Ising model on the honeycomb lattice: how to share the energy among clusters

The infinite honeycomb lattice consists of the integer points (x, y) with x − y not divisible by 3, with metric R² = x² + xy + y². Each site has a spin σ = ±1, and H = Σ J σᵢσⱼ − Σ h σᵢ, counting each pair once, with couplings labelled by symmetry class.

class | R² | example | pairs per site
1 | 1 | (1,0) to (0,1) | 3/2
2 | 3 | (2,0) to (0,1) | 3
4 | 7 | (−2,0) to (0,1) | 3

Bound the ground-state energy per site, E₀, for (J₁, J₂, J₄, h) = (10, 4, −2, 29), (5, 3, −2, 22) and (10, 3, −2, 34).

With spatial averages M = ⟨σ⟩ and C = ⟨σᵢσⱼ⟩, the energy per site is E = (3/2)J₁C₁ + 3J₂C₂ + 3J₄C₄ − hM. If a cluster's energy ε averages to E over its symmetry images, then E₀ ≥ min ε. Equal shares divide each coefficient by the number of such terms in the cluster. Optimized shares, from a linear program, move weight between terms that are congruent under the lattice's symmetries. Consistent marginals also allow differences of congruent products that are not in H, which average to zero too. Every bound is checked exactly on all states. The clusters need not be nested, and a site's letter also stands for its value.

sites | cluster | terms in M, C₁, C₂, C₄ | states up to symmetry
6 | a (2,−2), b (1,−1), c (−2,0), d (−1,0), e (0,1), f (0,2) | 6, 3, 3, 6 | 20
8 | a (1,0), b (2,0), c (−1,1), d (0,1), e (2,1), f (3,1), g (0,2), k (1,2) | 8, 8, 10, 4 | 88
10 | a (2,−2), b (0,−1), c (1,−1), d (3,−1), e (1,0), f (2,0), g (−1,1), k (0,1), l (2,1), m (0,2) | 10, 9, 15, 6 | 208
12 | a (0,−2), b (2,−2), c (0,−1), d (1,−1), e (−2,0), f (−1,0), g (1,0), k (2,0), l (−1,1), m (0,1), o (−2,2), p (0,2) | 12, 12, 18, 12 | 430

The 6-site cluster can be checked by hand. The table below lists its states up to symmetry, with their sums of the terms in M, C₁, C₂, C₄, and their energies.
For (10, 4, −2, 29), equal shares for (M, C₁, C₂, C₄) are (−29/6, 5, 4, −1), which gives ε₁ ≥ −21.
For (5, 3, −2, 22), equal shares are (−11/3, 5/2, 3, −1), which gives ε₂ ≥ −103/6. Adding (7/6)(a + c + f) − (7/6)(b + d + e), which averages to 0, gives ε₂′ ≥ −89/6.
For (10, 3, −2, 34), equal shares are (−17/3, 5, 3, −1), which gives ε₃ ≥ −68/3. Adding (2/3)(a + c + f) − (2/3)(b + d + e), which averages to 0, gives ε₃′ ≥ −64/3.

abcdef | sums of its terms | 6ε₁ | 6ε₂ | 6ε₂′ | 3ε₃ | 3ε₃′
++++++ | 6, 3, 3, 6 | −48 | −69 | −69 | −48 | −48
+++++− | 4, 1, 3, 2 | −26 | −31 | −45 | −32 | −36
++++−+ | 4, 1, −1, 2 | −122 | −103 | −89 | −68 | −64
++++−− | 2, 3, −1, −2 | 20 | −5 | −5 | 8 | 8
+++−+− | 2, −1, −1, 2 | −124 | −89 | −89 | −64 | −64
+++−−+ | 2, −1, −1, −2 | −100 | −65 | −37 | −52 | −44
+++−−− | 0, 1, −1, −2 | 18 | 9 | 23 | 12 | 16
++−++− | 2, −1, 3, −2 | −4 | 7 | −21 | −16 | −24
++−+−− | 0, 1, −1, −2 | 18 | 9 | −5 | 12 | 8
++−−−− | −2, 3, −1, −2 | 136 | 83 | 83 | 76 | 76
+−+−+− | 0, −3, −1, 2 | −126 | −75 | −61 | −60 | −56
+−+−−+ | 0, −3, 3, −6 | 18 | 45 | 87 | 0 | 12
+−+−−− | −2, −1, 3, −2 | 112 | 95 | 123 | 52 | 60
+−−++− | 0, −3, −1, 2 | −126 | −75 | −89 | −60 | −64
+−−+−− | −2, −1, −1, 2 | −8 | −1 | −1 | 4 | 4
+−−−−− | −4, 1, 3, 2 | 206 | 145 | 159 | 104 | 108
−+−++− | 0, −3, 3, −6 | 18 | 45 | 3 | 0 | −12
−+−+−− | −2, −1, −1, −2 | 16 | 23 | −5 | 16 | 8
−+−−−− | −4, 1, −1, 2 | 110 | 73 | 59 | 68 | 64
−−−−−− | −6, 3, 3, 6 | 300 | 195 | 195 | 156 | 156

For (10, 4, −2, 29), take σ = −1 only where x − y ≡ 1, 5 mod 9 (6-site cell). Its moments (M, C₁, C₂, C₄) are (1/3, −1/3, 1/9, 5/9), so E₀ ≤ −50/3. The table gives a lowest state of each cluster under equal shares, and its lower bounds. Gaps, in brackets, are relative to the ordering energy (a uniformly random configuration’s energy minus this one’s), 50/3. An entry “same” repeats the bound to its left.

sites | lowest state | equal | optimized | marginals
6 | +−+−+− | −21 (26%) | same | same
8 | +++−−+++ | −128/5 (54%) | −35/2 (5.0%) | −50/3
10 | ++++−+++++ | −109/5 (31%) | −35/2 (5.0%) | same
12 | +++++−−+++++ | −20 (20%) | −50/3 | same

So E₀ = −50/3. On 8 sites equal shares pick +++−−+++, which, averaged over the cluster's symmetries, gives ⟨ae⟩ = −1 but ⟨ac⟩ = 1, although these are congruent. On 8 sites optimized shares still allow +++++−−+ (1/2), +++−−+++ (1/4) and +−++++−+ (1/4), which give ⟨adk⟩ = 0 but ⟨ade⟩ = 1/2.

For (5, 3, −2, 22), take σ = −1 only where 4x − y ≡ 1, 8 mod 18 (12-site cell). Its moments are (2/3, 1/3, 1/3, 2/3), so E₀ ≤ −79/6. Gaps, in brackets, are relative to the ordering energy, 79/6.

sites | lowest state | equal | optimized | marginals
6 | ++++−+ | −103/6 (30%) | −89/6 (13%) | same
8 | +++−−+++ | −379/20 (44%) | −14 (6.3%) | −247/18 (4.2%)
10 | ++++−+++++ | −193/10 (47%) | −14 (6.3%) | same
12 | +++++−−+++++ | −47/3 (19%) | −247/18 (4.2%) | −79/6

So E₀ = −79/6. On 6 sites equal shares pick ++++−+, which gives ⟨b⟩ = 1/3 but ⟨a⟩ = 1.

For (10, 3, −2, 34), take σ = −1 only where 4x − y ≡ 1, 11 mod 12 (8-site cell). Its moments are (1/2, 0, 0, 1/3), so E₀ ≤ −19. Gaps, in brackets, are relative to the ordering energy, 19.

sites | lowest state | equal | optimized | marginals
6 | ++++−+ | −68/3 (19%) | −64/3 (12%) | same
8 | +++−−+++ | −287/10 (51%) | −20 (5.3%) | −176/9 (2.9%)
10 | ++++−+++++ | −132/5 (39%) | −20 (5.3%) | same
12 | +++++−−+++++ | −71/3 (25%) | −176/9 (2.9%) | −19

So E₀ = −19.

The linear programs for the two largest clusters took 0.09 s on 10 sites and 0.1 s on 12 sites.